Anticommuting sets for an Ising–XXZ model on a graph of seven sites and twelve bonds

Each site has a spin ½ with Pauli matrices X, Y, Z, and a string is a product of these. Enclose the lowest eigenvalue E₀ of
  (a) H = −2Z₁Z₂ − 2Z₁Z₃ − 2Z₁Z₄ − 4Z₂Z₄ − 2Z₂Z₅ − 2Z₂Z₆ − 2Z₃Z₄ − 2Z₃Z₅ − 4Z₃Z₇ − 2Z₄Z₅ − Z₄Z₆ − 4Z₆Z₇ + 2X₁X₂ + 2Y₁Y₂ + 2X₆X₇ + 2Y₆Y₇
  (b) H = −2Z₁Z₂ − 2Z₁Z₃ − 2Z₁Z₄ − 2Z₂Z₄ − 2Z₂Z₅ − 2Z₂Z₆ − 2Z₃Z₄ − 2Z₃Z₅ − 2Z₃Z₇ − 2Z₄Z₅ − 2Z₄Z₆ − 2Z₆Z₇ + X₆X₇ + Y₆Y₇ + 2X₁X₃ + 2Y₁Y₃

Bounds are rounded outwards (lower ones down, upper ones up). Percentages come from the rounded numbers as printed.

(a) Giving each term its own lowest eigenvalue, E₀ ≥ −37. These terms anticommute:
  Z₁Z₃ with X₁X₂, Y₁Y₂
  Z₁Z₄ with X₁X₂, Y₁Y₂
  Z₂Z₄ with X₁X₂, Y₁Y₂
  Z₂Z₅ with X₁X₂, Y₁Y₂
  Z₂Z₆ with X₁X₂, Y₁Y₂, X₆X₇, Y₆Y₇
  Z₃Z₇ with X₆X₇, Y₆Y₇
  Z₄Z₆ with X₆X₇, Y₆Y₇
A sum Σ aP of mutually anticommuting strings squares to Σ a², so it is at least −√(Σ a²). Splitting the terms into such groups,
  2X₁X₂ − 2Z₁Z₃ ≥ −√(4 + 4) = −2√2
  2Y₁Y₂ − 4Z₂Z₄ ≥ −√(4 + 16) = −2√5
  −2Z₂Z₆ + 2X₆X₇ ≥ −√(4 + 4) = −2√2
  −4Z₃Z₇ + 2Y₆Y₇ ≥ −√(16 + 4) = −2√5
  −2Z₁Z₂ − 2Z₁Z₄ − 2Z₃Z₄ − 2Z₂Z₅ − 2Z₃Z₅ − 2Z₄Z₅ − Z₄Z₆ − 4Z₆Z₇ ≥ −17 (term by term)
and E₀ ≥ −17 − 4√2 − 4√5 ≥ −31.6012.

Putting a = ⟨P⟩ gives Σ⟨P⟩² ≤ 1 on any such set. These inequalities can be added with weights, even where the sets overlap. The weighted sets
  2 × {Z₁Z₂}
  2 × {Z₁Z₃, X₁X₂}
  1 × {Z₁Z₄, X₁X₂}
  1 × {Z₁Z₄, Y₁Y₂}
  4 × {Z₂Z₄, Y₁Y₂}
  2 × {Z₃Z₄}
  2 × {Z₂Z₅, X₁X₂}
  2 × {Z₃Z₅}
  2 × {Z₄Z₅}
  4 × {Z₃Z₇, X₆X₇}
  4 × {Z₆Z₇}
  2 × {Z₂Z₆, Y₆Y₇}
  1 × {Z₄Z₆, Y₆Y₇}
  1 × {Z₃Z₇, Y₆Y₇}
add up to 2⟨Z₁Z₂⟩² + 2⟨Z₁Z₃⟩² + 2⟨Z₁Z₄⟩² + 4⟨Z₂Z₄⟩² + 2⟨Z₂Z₅⟩² + 2⟨Z₂Z₆⟩² + 2⟨Z₃Z₄⟩² + 2⟨Z₃Z₅⟩² + 5⟨Z₃Z₇⟩² + 2⟨Z₄Z₅⟩² + ⟨Z₄Z₆⟩² + 4⟨Z₆Z₇⟩² + 5⟨X₁X₂⟩² + 5⟨Y₁Y₂⟩² + 4⟨X₆X₇⟩² + 4⟨Y₆Y₇⟩² ≤ 30. By Cauchy–Schwarz, with each squared coupling divided by its coefficient in that sum,
  ⟨H⟩² ≤ 30·(4/2 + 4/2 + 4/2 + 16/4 + 4/2 + 4/2 + 4/2 + 4/2 + 16/5 + 4/2 + 1 + 16/4 + 4/5 + 4/5 + 4/4 + 4/4) = 954,
so E₀ ≥ −3√106 ≥ −30.8869.

For an upper bound, take the uniform mixture with Z₁Z₂ = Z₁Z₃ = Z₂Z₄ = Z₂Z₅ = Z₃Z₇ = Z₆Z₇ = 1. Only products of the fixed strings have nonzero means, so ⟨Z₁Z₄⟩ = ⟨Z₂Z₆⟩ = ⟨Z₃Z₄⟩ = ⟨Z₃Z₅⟩ = ⟨Z₄Z₅⟩ = ⟨Z₄Z₆⟩ = 1, ⟨X₁X₂⟩ = ⟨Y₁Y₂⟩ = ⟨X₆X₇⟩ = ⟨Y₆Y₇⟩ = 0. This gives ⟨H⟩ = −2 − 2 − 2 − 4 − 2 − 2 − 2 − 2 − 4 − 2 − 1 − 4 = −29.

Hence −30.8869 ≤ E₀ ≤ −29, a gap of 6.5% of the trial energy's depth below the spectrum's mean (at 0). Numerically (uncertified) E₀ ≈ −29.0000, so the lower bound has all of the slack.

(b) Term by term, E₀ ≥ −30. These terms anticommute:
  Z₁Z₂ with X₁X₃, Y₁Y₃
  Z₁Z₄ with X₁X₃, Y₁Y₃
  Z₂Z₆ with X₆X₇, Y₆Y₇
  Z₃Z₄ with X₁X₃, Y₁Y₃
  Z₃Z₅ with X₁X₃, Y₁Y₃
  Z₃Z₇ with X₆X₇, Y₆Y₇, X₁X₃, Y₁Y₃
  Z₄Z₆ with X₆X₇, Y₆Y₇
Grouping the terms,
  2X₁X₃ − 2Z₁Z₄ ≥ −√(4 + 4) = −2√2
  2Y₁Y₃ − 2Z₃Z₇ ≥ −√(4 + 4) = −2√2
  −2Z₂Z₆ + Y₆Y₇ ≥ −√(4 + 1) = −√5
  −2Z₄Z₆ + X₆X₇ ≥ −√(4 + 1) = −√5
  −2Z₁Z₂ − 2Z₁Z₃ − 2Z₂Z₄ − 2Z₃Z₄ − 2Z₂Z₅ − 2Z₃Z₅ − 2Z₄Z₅ − 2Z₆Z₇ ≥ −16 (term by term)
and E₀ ≥ −16 − 4√2 − 2√5 ≥ −26.1290.

The weighted sets
  1 × {Z₁Z₂, X₁X₃}
  1 × {Z₁Z₃}
  1 × {Z₁Z₄, Y₁Y₃}
  1 × {Z₂Z₄}
  1 × {Z₃Z₄, Y₁Y₃}
  1 × {Z₂Z₅}
  1 × {Z₃Z₅, X₁X₃}
  1 × {Z₄Z₅}
  1 × {Z₂Z₆, X₆X₇}
  1 × {Z₃Z₇, Y₁Y₃}
  1 × {Z₆Z₇}
  1 × {Z₄Z₆, Y₆Y₇}
add up to ⟨Z₁Z₂⟩² + ⟨Z₁Z₃⟩² + ⟨Z₁Z₄⟩² + ⟨Z₂Z₄⟩² + ⟨Z₂Z₅⟩² + ⟨Z₂Z₆⟩² + ⟨Z₃Z₄⟩² + ⟨Z₃Z₅⟩² + ⟨Z₃Z₇⟩² + ⟨Z₄Z₅⟩² + ⟨Z₄Z₆⟩² + ⟨Z₆Z₇⟩² + ⟨X₆X₇⟩² + ⟨Y₆Y₇⟩² + 2⟨X₁X₃⟩² + 3⟨Y₁Y₃⟩² ≤ 12. By Cauchy–Schwarz,
  ⟨H⟩² ≤ 12·(4 + 4 + 4 + 4 + 4 + 4 + 4 + 4 + 4 + 4 + 4 + 4 + 1 + 1 + 4/2 + 4/3) = 640,
so E₀ ≥ −8√10 ≥ −25.2983.

For an upper bound, take the uniform mixture with Z₁Z₃ = Z₂Z₅ = Z₃Z₅ = Z₄Z₅ = Z₄Z₆ = Z₆Z₇ = 1. Then ⟨Z₁Z₂⟩ = ⟨Z₁Z₄⟩ = ⟨Z₂Z₄⟩ = ⟨Z₂Z₆⟩ = ⟨Z₃Z₄⟩ = ⟨Z₃Z₇⟩ = 1, ⟨X₆X₇⟩ = ⟨Y₆Y₇⟩ = ⟨X₁X₃⟩ = ⟨Y₁Y₃⟩ = 0. This gives ⟨H⟩ = −2 − 2 − 2 − 2 − 2 − 2 − 2 − 2 − 2 − 2 − 2 − 2 = −24.

Hence −25.2983 ≤ E₀ ≤ −24, a gap of 5.4% of the trial energy's depth below the spectrum's mean (at 0). Numerically E₀ ≈ −24.0000, so the lower bound has all of the slack.